Temple's inequality by Wick ordering in two dimensions

(a) A particle in two dimensions has H = −∇² + V with V = x⁴/2 − x³y/5 + y⁴/10 + x² − xy/2 + y² (ħ²/2m = 1). E₀ is its lowest energy. Enclose E₀ from the mean and variance of H in a Gaussian.
(b) As in (a), with V = x⁴/2 − x³y/5 + y⁴/2 + x² − xy/2 + y².
(c) As in (a), with V = x⁴/2 − x³y/5 + 2y⁴ + x² − xy/2 + y².

Bounds are rounded outwards (lower ones down, upper ones up), and energy variances are rounded up. Gaps and percentages come from the rounded numbers as printed.

(a) The ground state is unchanged by every reversal of coordinates that keeps V; let E₁ be the next such level. With V₀ = x² + y²,
  V − V₀ = (1/2)(x² − xy/5 − y²/4 − 1/4)² + (11/160)(−4xy/11 + y² − 25/11)² + (243/1100)(xy − 10/27)² + (1/4)(x − y)² − 5/12
V₀'s first such excited state is the one that grows as x² times its Gaussian, at 1 + 1 + 2 + 2 = 6, so E₁ ≥ 6 − 5/12 > 11/2 = ρ. If E₁ ≥ ρ, then (H − E₀)(H − ρ) ≥ 0, so a state of mean energy η < ρ and variance σ² gives Temple's bounds η − σ²/(ρ − η) ≤ E₀ ≤ η.

If a Gaussian φ² gives x the variance α, the Wick powers :x²: = x² − α, :x³: = x³ − 3αx and :x⁴: = x⁴ − 6αx² + 3α² are orthogonal, with ⟨(:xⁿ:)²⟩ = n!αⁿ. Mixed powers are their products. In them, the constant term of Hφ/φ is η and the rest gives σ².

Take φ = e^(−x² − y²/2), with variances (1/4, 1/2). Then
  Hφ/φ = x⁴/2 − x³y/5 + y⁴/10 − 3x² − xy/2 + 3
    = (1/2):x⁴: − (1/5):x³y: + (1/10):y⁴: − (9/4):x²: − (13/20):xy: + (3/10):y²: + 387/160
  σ² = (1/2)²(3/32) + (1/5)²(3/64) + (1/10)²(3/2) + (9/4)²(1/8) + (13/20)²(1/8) + (3/10)²(1/2) ≤ 0.771
with 82% of that from :x²:. So η = 387/160 and E₀ ≥ 387/160 − 0.771/(11/2 − 387/160) > 2.168.

Take φ = e^(−3x²/4 − 5y²/8), with variances (1/3, 2/5). Then
  Hφ/φ = x⁴/2 − x³y/5 + y⁴/10 − 5x²/4 − xy/2 − 9y²/16 + 11/4
    = (1/2):x⁴: − (1/5):x³y: + (1/10):y⁴: − (1/4):x²: − (7/10):xy: − (129/400):y²: + 2323/1000
  σ² = (1/2)²(8/27) + (1/5)²(4/45) + (1/10)²(384/625) + (1/4)²(2/9) + (7/10)²(2/15) + (129/400)²(8/25) ≤ 0.197
with 38% of that from :x⁴:. So η = 2323/1000 and E₀ ≥ 2323/1000 − 0.197/(11/2 − 2323/1000) > 2.260.

So 2.260 ≤ E₀ ≤ 2.323, a gap of 2.7% of the zero-point energy. Numerically (uncertified) E₀ ≈ 2.2913. On the same scale the lower bounds 2.168 and 2.260 miss it by 5.4% and 1.4%, and the upper bounds 2.419 and 2.323 by 5.6% and 1.4%.

(b) With V₀ = 16x²/9 + 16y²/9,
  V − V₀ = (1/2)(x² − xy/5 − y²/5 − 44/45)² + (12/25)(−xy/24 + y² − 11/9)² + (43/240)(xy − 124/129)² + (1/5)(x − y)² − 4739/3483
V₀'s first such excited state is the one that grows as x² times its Gaussian, at 4/3 + 4/3 + 8/3 + 8/3 = 8, so E₁ ≥ 8 − 4739/3483 > 33/5 = ρ.

Take φ = e^(−3x²/4 − 3y²/4), with variances (1/3, 1/3). Then
  Hφ/φ = x⁴/2 − x³y/5 + y⁴/2 − 5x²/4 − xy/2 − 5y²/4 + 3
    = (1/2):x⁴: − (1/5):x³y: + (1/2):y⁴: − (1/4):x²: − (7/10):xy: − (1/4):y²: + 5/2
  σ² = (1/2)²(8/27) + (1/5)²(2/27) + (1/2)²(8/27) + (1/4)²(2/9) + (7/10)²(1/9) + (1/4)²(2/9) ≤ 0.234
with 32% of that from :x⁴:. So η = 5/2 and E₀ ≥ 5/2 − 0.234/(33/5 − 5/2) = 2504/1025 > 2.442.

So 2.442 ≤ E₀ ≤ 2.500, a gap of 2.3% of the zero-point energy. Numerically (uncertified) E₀ ≈ 2.4725. On the same scale the lower bound misses it by 1.2%, and the upper by 1.1%.

(c) With V₀ = 9x²/4 + 9y²/4,
  V − V₀ = (1/2)(x² − xy/5 − y²/2 − 5/4)² + (15/8)(−2xy/75 + y² − 19/30)² + (359/750)(xy − 305/359)² + y²/2 − 1349/718
V₀'s first such excited state is the one that grows as x² times its Gaussian, at 3/2 + 3/2 + 3 + 3 = 9, so E₁ ≥ 9 − 1349/718 > 71/10 = ρ.

Take φ = e^(−x² − y²), with variances (1/4, 1/4). Then
  Hφ/φ = x⁴/2 − x³y/5 + 2y⁴ − 3x² − xy/2 − 3y² + 4
    = (1/2):x⁴: − (1/5):x³y: + 2:y⁴: − (9/4):x²: − (13/20):xy: + 95/32
  σ² = (1/2)²(3/32) + (1/5)²(3/128) + 2²(3/32) + (9/4)²(1/8) + (13/20)²(1/16) ≤ 1.06
with 60% of that from :x²:. So η = 95/32 and E₀ ≥ 95/32 − 1.06/(71/10 − 95/32) > 2.712.

Take φ = e^(−3x²/4 − y²), with variances (1/3, 1/4). Then
  Hφ/φ = x⁴/2 − x³y/5 + 2y⁴ − 5x²/4 − xy/2 − 3y² + 7/2
    = (1/2):x⁴: − (1/5):x³y: + 2:y⁴: − (1/4):x²: − (7/10):xy: + 23/8
  σ² = (1/2)²(8/27) + (1/5)²(1/18) + 2²(3/32) + (1/4)²(2/9) + (7/10)²(1/12) ≤ 0.507
with 74% of that from :y⁴:. So η = 23/8 and E₀ ≥ 23/8 − 0.507/(71/10 − 23/8) = 551/200 = 2.755.

So 2.755 ≤ E₀ ≤ 2.875, a gap of 4.2% of the zero-point energy. Numerically (uncertified) E₀ ≈ 2.8426. On the same scale the lower bounds 2.712 and 2.755 miss it by 4.6% and 3.1%, and the upper bounds 2.969 and 2.875 by 4.4% and 1.1%.